A ring of 23 squares around 1/10 of a flux quantum

· · · A · ·
B C D E F ·
G H I J K ·
L M ○ N O P
Q R S T U ·
· V W · · ·

A flux f = 1/10 threads the hole ○, and the lettered unit squares are field-free, with Neumann walls. Bound the lowest eigenvalue λ₁ of the continuum magnetic Laplacian.

Bounds, including those on the difference between two levels, are rounded outwards (lower ones down, upper ones up). Gaps and that difference come from the printed bounds.

For an upper bound, let ψ have constant modulus, and let its phase change only across the strips from the hole to the outside: DI, LM and SW of length 2; NOP of length 3. They add like resistors, to Σ1/length = 11/6, so λ₁ ≤ (π/5)²/(23×11/6) ≤ 0.00937.

From below, split ψ into its means on the squares and a remainder, which costs at least π². That gives 1/λ₁ ≤ 1/a + 1/π², where a is the lowest level of the squares' graph Laplacian, with the phase π/5 on RS and VW. Less 0.00311, that matrix has these Gaussian pivots:

square | neighbours | diagonal | pivot
A | E | 0.99689 | 0.997
B | C G | 1.99689 | 1.997
C | B D H | 2.99689 | 2.496
D | C E I | 2.99689 | 2.596
E | A D F J | 3.99689 | 2.609
F | E K | 1.99689 | 1.614
G | B H L | 2.99689 | 2.377
H | C G I M | 3.99689 | 2.879
I | D H J | 2.99689 | 2.012
J | E I K N | 3.99689 | 2.775
K | F J O | 2.99689 | 1.754
L | G M Q | 2.99689 | 2.427
M | H L R | 2.99689 | 1.847
N | J O T | 2.99689 | 2.483
O | K N P U | 3.99689 | 2.748
P | O | 0.99689 | 0.633
Q | L R | 1.99689 | 1.425
R | M Q S V | 3.99689 | 2.261
S | R T W | 2.99689 | 2.555
T | N S U | 2.99689 | 1.990
U | O T | 1.99689 | 0.521
V | R W | 1.99689 | 1.348
W | S V | 1.99689 | 0.00017

All 23 are positive, so a > 0.00311 and λ₁ ≥ 0.00310. On Crouzeix–Raviart triangles of diameter h:

h | edges | Liu's bound | linear Ritz | gap/Ritz | time
1 | 152 | 0.00336 | 0.00434 | 23% | 20 ms
1/2 | 580 | 0.00362 | 0.00402 | 10% | 40 ms
1/4 | 2264 | 0.00374 | 0.00390 | 4.1% | 70 ms
1/8 | 8944 | 0.003787 | 0.003850 | 1.6% | 0.4 s

Given Liu's bound on a higher level, Lehmann–Goerisch with quartic elements encloses two.

f | graph bound | given | λ₁ | λ₂ | strips' bound
1/12 | 0.00215 | λ₃ ≥ 0.388 | 0.002654 to 0.002655 | 0.2655 to 0.2656 | π²/1518 ≤ 0.00651
1/10 | 0.00310 | λ₃ ≥ 0.394 | 0.003818 to 0.003819 | 0.2597 to 0.2598 | 6π²/6325 ≤ 0.00937
1/6 | 0.00859 | λ₃ ≥ 0.422 | 0.01053 to 0.01054 | 0.2331 to 0.2332 | 2π²/759 ≤ 0.0261
1/4 | 0.0190 | λ₃ ≥ 0.46 | 0.02339 to 0.02340 | 0.1974 to 0.1975 | 3π²/506 ≤ 0.0586
1/3 | 0.0329 | λ₃ ≥ 0.498 | 0.04064 to 0.04066 | 0.1628 to 0.1629 | 8π²/759 ≤ 0.105
5/12 | 0.0490 | λ₃ ≥ 0.533 | 0.06059 to 0.06060 | 0.1321 to 0.1322 | 25π²/1518 ≤ 0.163
1/2 | 0.0590 | λ₃ ≥ 0.554 | 0.07359 to 0.07360 | 0.1155 to 0.1156 | 6π²/253 ≤ 0.235

At f = 1/2 they avoid crossing by 0.0419 to 0.0421, and the lower quartic state has these probabilities, in percent and uncertified:

   ·    ·    ·  8.5    ·    ·
 6.0  6.3  7.0  7.5  7.6    ·
 4.9  5.1  6.0  6.2  6.4    ·
 3.2  2.8    ○  3.8  4.8  5.5
 1.9  0.9  0.1  1.7  3.5    ·
   ·  0.3 <0.1    ·    ·    ·